Casimir bounds for Cr₁₄ as a 14-site fragment of the face-centred cubic lattice

All 14 sites are Cr³⁺ (s = 3/2). H = Σ J Sᵢ·Sⱼ over 24 bonds (model values, cm⁻¹):
J = 12 on 1–3, 1–5, 1–7, 1–9, 2–4, 2–6, 2–8, 3–9, 3–11, 4–8, 4–10, 4–12, 5–7, 5–13, 6–8, 7–8, 7–9, 7–13, 8–10, 9–10, 9–11, 10–12, 10–14, 12–14
Bound E₀, the lowest of its 2.7×10⁸ energies, by splitting H into solvable pieces.

Bounds, including those in the coupled state's steps, are rounded outwards (lower ones down, upper ones up). Gaps, the slack and its shares come from the printed numbers.

If H is a sum of pieces, E₀ is at least the sum of their lowest eigenvalues. S(A) sums the spins on the sites A, so S(A)² = Σ s(s+1) + 2Σ Sᵢ·Sⱼ. Two such spins of sizes a and b, coupled to c (written a ⊗ b → c), have S(A)·S(B) = [c(c+1) − a(a+1) − b(b+1)]/2. Images are under the 4 symmetries generated by (1 4)(2 3)(5 12)(6 11)(7 10)(8 9)(13 14) and (1 4)(2 5)(3 12)(6 13)(7 8)(9 10)(11 14).

Minimizing each bond, E₀ ≥ −24×12×(3/2)×(3/2 + 1) = −1080. That would need S₇·S(1,5,8,9,13) = −5×3.75 = −18.75, below its minimum −12.75.

A star is a site with some of its neighbours. A linear program shares the couplings among stars:
  6 S₇·S(1,5,8,9,13) ≥ −6×(3/2)×(15/2 + 1) = −76.5; likewise S₈·S(2,4,6,7,10), S₉·S(1,3,7,10,11) and S₁₀·S(4,8,9,12,14)
  6 S₁·S(3,5,7,9) ≥ −6×(3/2)×(6 + 1) = −63; likewise S₄·S(2,8,10,12)
  6 S₂·S(4,6,8) ≥ −6×(3/2)×(9/2 + 1) = −49.5; likewise S₃·S(1,9,11), S₅·S(1,7,13) and S₁₂·S(4,10,14)
  6 S₆·S(2,8) ≥ −6×(3/2)×(3 + 1) = −36; likewise S₁₁·S(3,9), S₁₃·S(5,7) and S₁₄·S(10,12)
Pairs in several pieces get their full J: 2×6 = 12 on 1–3, 1–7, 2–6, 2–8, 6–8, 7–8, 7–9 (and pairs equivalent by symmetry). So E₀ ≥ −4×76.5 − 2×63 − 4×49.5 − 4×36 = −774. No weights do better: ⟨Sᵢ·Sⱼ⟩ = −3 on 1–3, 1–5, 2–4, 4–12; −2.25 on 1–7, 1–9, 4–8, 4–10, 7–8, 7–9, 8–10, 9–10; −2.625 on 2–6, 2–8, 3–9, 3–11, 5–7, 5–13, 10–12, 12–14; −3.375 on 6–8, 7–13, 9–11, 10–14 obeys all such inequalities at this energy. But it makes S(2,6,8)² = 11.25 + 2×(−2×2.625 − 3.375) = −6, below its minimum 0.75.

Adding triangles:
  12 S₁·S(3,5) ≥ −12×(3/2)×(3 + 1) = −72; likewise S₄·S(2,12)
  6 S(1,7,9)² ≥ 6×(1/2)×(3/2) = 4.5; likewise S(4,8,10)²
  6 S(2,6,8)² ≥ 6×(1/2)×(3/2) = 4.5; likewise S(3,9,11)², S(5,7,13)² and S(10,12,14)²
  12 S₇·S₈ ≥ −12×(3/2)×(3/2 + 1) = −45; likewise S₉·S₁₀
Subtract the squares' s(s+1) terms, 108×3.75 = 405. So E₀ ≥ −2×72 + 2×4.5 + 4×4.5 − 2×45 − 405 = −612. Bicliques such as S(1,7)·S(5,9) gain nothing.

S(A)², S(B)² and S(A)·S(B) commute, so mixed pieces are solvable too, bonded or not:
  (107/20) S₇·S(1,5,8,9,13) + (31/40) S(1,5,8,9,13)² is least at 3/2 ⊗ 9/2 → 3: (107/20)×(−33/4) + (31/40)×(99/4) = −3993/160 [4 images]
  −(11/10) S₇·S(2,4,6,8,10) + (11/20) S(2,4,6,8,10)² is least at 3/2 ⊗ 3/2 → 3: −(11/10)×(9/4) + (11/20)×(15/4) = −33/80 [4 images]
  −(5/4) S(2,6)·S(7,8,10) + (1/2) S(2,6)² + (19/40) S(7,8,10)² is least at 3 ⊗ 7/2 → 13/2: −(5/4)×(21/2) + (1/2)×12 + (19/40)×(63/4) = 57/160 [4 images]
  −(7/5) S₇·S(3,9,10,11) + (2/5) S(3,9,10,11)² is least at 3/2 ⊗ 2 → 7/2: −(7/5)×3 + (2/5)×6 = −9/5 [4 images]
  (89/20) S₂·S(4,6,8) + (29/20) S(4,6,8)² is least at 3/2 ⊗ 3/2 → 0: (89/20)×(−15/4) + (29/20)×(15/4) = −45/4 [4 images]
  (49/10) S₁·S(3,5) ≥ −(49/10)×(3/2)×(3 + 1) = −147/5; likewise S₄·S(2,12)
  (31/10) S₆·S(2,8) + (31/40) S(2,8)² is least at 3/2 ⊗ 3 → 3/2: (31/10)×(−6) + (31/40)×12 = −93/10 [4 images]
  −(9/20) S₁·S₈ ≥ −(9/20)×(3/2)×(3/2) = −81/80; likewise S₁·S₁₀, S₄·S₇ and S₄·S₉
  −(111/20) S₁·S₁₁ ≥ −(111/20)×(3/2)×(3/2) = −999/80; likewise S₁·S₁₃, S₄·S₆ and S₄·S₁₄
Pairs in several pieces get their full J: 49/10 + 89/20 + 31/20 + 11/10 = 12 on 1–3; 107/20 + 29/10 + 31/20 + 2×11/10 = 12 on 1–7; 31/20 − 9/20 − 11/10 = 0 on 1–8; 29/10 + 31/20 + 11/10 − 111/20 = 0 on 1–11; 89/20 + 31/10 + 31/20 + 11/10 + 1 + 4/5 = 12 on 2–6; 31/20 + 4/5 − 11/10 − 5/4 = 0 on 2–7, 6–7; 107/20 + 89/20 + 31/20 + 11/10 + 4/5 − 5/4 = 12 on 2–8; 31/20 + 11/10 − 5/4 − 7/5 = 0 on 2–10, 6–10; 107/20 + 31/10 + 29/10 + 11/10 + 4/5 − 5/4 = 12 on 6–8; 2×107/20 + 2×19/20 + 2×4/5 − 2×11/10 = 12 on 7–8; 2×107/20 + 2×11/10 + 2×19/20 − 2×7/5 = 12 on 7–9; 2×31/20 + 2×19/20 − 2×11/10 − 2×7/5 = 0 on 7–10 (and pairs equivalent by symmetry). Subtract the squares' s(s+1) terms, (331/5)×(15/4) = 993/4. So E₀ ≥ −4×3993/160 − 4×33/80 + 4×57/160 − 4×9/5 − 4×45/4 − 2×147/5 − 4×93/10 − 4×81/80 − 4×999/80 − 993/4 = −1101/2.

Any state's mean energy bounds E₀ from above. A collinear state with 3…7, 10 down frustrates 1–9, 2–8, 4–10, 5–7, 9–11, 12–14 and gives −18×27 + 6×27 = −324. In a coupled state Sᵢ acts as gᵢS(A) (projection theorem), with g = 1 at first. Joining A to B adds the energy K times the product S(A)·S(B), where K = Σ J gᵢgⱼ over the bonds between them:
  Align S(1,11) to 3: g = 1/2.
  Align S(4,14) to 3: g = 1/2.
  Align S(8,9) to 3: g = 1/2.
  S₂ with S₆, 3/2 ⊗ 3/2 → 2: product (6 − 3.75 − 3.75)/2 = −0.75, K = 12, energy −9; g scales by 1/2 and 1/2.
  S(4,14) with S₁₂, 3 ⊗ 3/2 → 3/2: product (3.75 − 12 − 3.75)/2 = −6, K = 2×12×(1/2) = 12, energy −72; g scales by (12 − 6)/3.75 = 8/5 and −3/5.
  S(2,6) with S₁₀, 2 ⊗ 3/2 → 7/2: product (15.75 − 6 − 3.75)/2 = 3, K = 0, energy 0; g scales by (6 + 3)/15.75 = 4/7 and 3/7.
  S(2,6,10) with S(4,12,14), 7/2 ⊗ 3/2 → 2: product (6 − 15.75 − 3.75)/2 = −6.75, K = 12×(2/7)×(4/5) + 2×12×(3/7)×(4/5) + 12×(−3/5)×(3/7) = 276/35, energy −1863/35; g scales by (15.75 − 6.75)/6 = 3/2 and −1/2.
  S(2,4,6,10,12,14) with S₇, 2 ⊗ 3/2 → 7/2: product (15.75 − 6 − 3.75)/2 = 3, K = 0, energy 0; g scales by (6 + 3)/15.75 = 4/7 and 3/7.
  S(1,11) with S₃, 3 ⊗ 3/2 → 3/2: product (3.75 − 12 − 3.75)/2 = −6, K = 2×12×(1/2) = 12, energy −72; g scales by (12 − 6)/3.75 = 8/5 and −3/5.
  S(2,4,6,7,10,12,14) with S(8,9), 7/2 ⊗ 3 → 1/2: product (0.75 − 15.75 − 12)/2 = −13.5, K = 2×12×(12/49)×(1/2) + 12×(−8/35)×(1/2) + 2×12×(3/7)×(1/2) + 2×12×(18/49)×(1/2) = 2724/245, energy < −150.0979; g scales by (15.75 − 13.5)/0.75 = 3 and −2.
  S(2,4,6…10,12,14) with S₁₃, 1/2 ⊗ 3/2 → 1: product (2 − 0.75 − 3.75)/2 = −1.25, K = 12×(9/7) = 108/7, energy −135/7; g scales by (0.75 − 1.25)/2 = −1/4 and 5/4.
  S(1,3,11) with S(2,4,6…10,12,13,14), 3/2 ⊗ 1 → 5/2: product (8.75 − 3.75 − 2)/2 = 1.5, K = 12×(−9/28)×(4/5) + 2×12×(1/4)×(4/5) + 12×(−3/5)×(1/4) = −3/35, energy −9/70; g scales by (3.75 + 1.5)/8.75 = 3/5 and 2/5.
  S(1,2,3,4,6…14) with S₅, 5/2 ⊗ 3/2 → 1: product (2 − 8.75 − 3.75)/2 = −5.25, K = 12×(12/25) + 12×(−9/70) + 12×(1/2) = 1788/175, energy −53.64.
So E₀ ≤ −9 − 2×72 − 1863/35 − 150.0979 − 135/7 − 9/70 − 53.64 < −429.38, with S = 1.

method | certified E₀ | relative gap to −486.82
24 bonds | ≥ −1080.00 | 122%
+ 146 stars | ≥ −774.00 | 59%
+ 10 triangles | ≥ −612.00 | 26%
+ 9 bicliques | ≥ −612.00 | 26%
34 pieces as above | ≥ −550.50 | 13%
best mixed pieces found on pairs, ≤ 6 connected sites, stars or bicliques (0.3 s) | ≥ −543.31 | 12%
SDP, ⟨O†O⟩ ≥ 0 for O linear in the spins (28 moments, <0.1 s) | ≥ −644.39 | 32%
SDP, O quadratic (1127 moments, 2 s) | ≥ −498.44 | 2.4%
collinear | ≤ −324.00 | 33%
coupled | ≤ −429.38 | 12%
matrix-product state (80 multiplets kept, S = 0, 3 s) | ≤ −486.82 | 0

Uncertified ⟨Sᵢ·Sⱼ⟩, averaged over images, in the matrix-product state (coupled state in brackets): −2.73 (−2.52) on 1–3, −0.88 (−0.21) on 1–7, −2.51 (−2.34) on 2–6, 0.30 (0.13) on 2–8, −2.03 (−1.32) on 6–8, −2.59 (−2.69) on 7–8, −2.02 (−2.69) on 7–9. The last split's slack, −486.82 + 550.5 = 63.68, divides among its pieces by how far their means in that state (from unrounded correlations) exceed their minima:
piece | mean | minimum | share with images
4.45 S₂·S(4,6,8) + 1.45 S(4,6,8)² | −8.5 | −11.25 | 17%
−1.25 S(2,6)·S(7,8,10) + 0.5 S(2,6)² + 0.475 S(7,8,10)² | 2.77 | 57/160 | 15%
−1.4 S₇·S(3,9,10,11) + 0.4 S(3,9,10,11)² | 0.24 | −1.8 | 13%
−5.55 S₁·S₁₁ | −10.6 | −12.4875 | 12%
−1.1 S₇·S(2,4,6,8,10) + 0.55 S(2,4,6,8,10)² | 1.2 | −0.4125 | 10%
5.35 S₇·S(1,5,8,9,13) + 0.775 S(1,5,8,9,13)² | −23.35 | −3993/160 | 10%
3.1 S₆·S(2,8) + 0.775 S(2,8)² | −7.8 | −9.3 | 9%
4.9 S₁·S(3,5) | −26.7 | −29.4 | 8%
−0.45 S₁·S₈ | −0.24 | −1.0125 | 5%
Rounding makes the shares total 99%.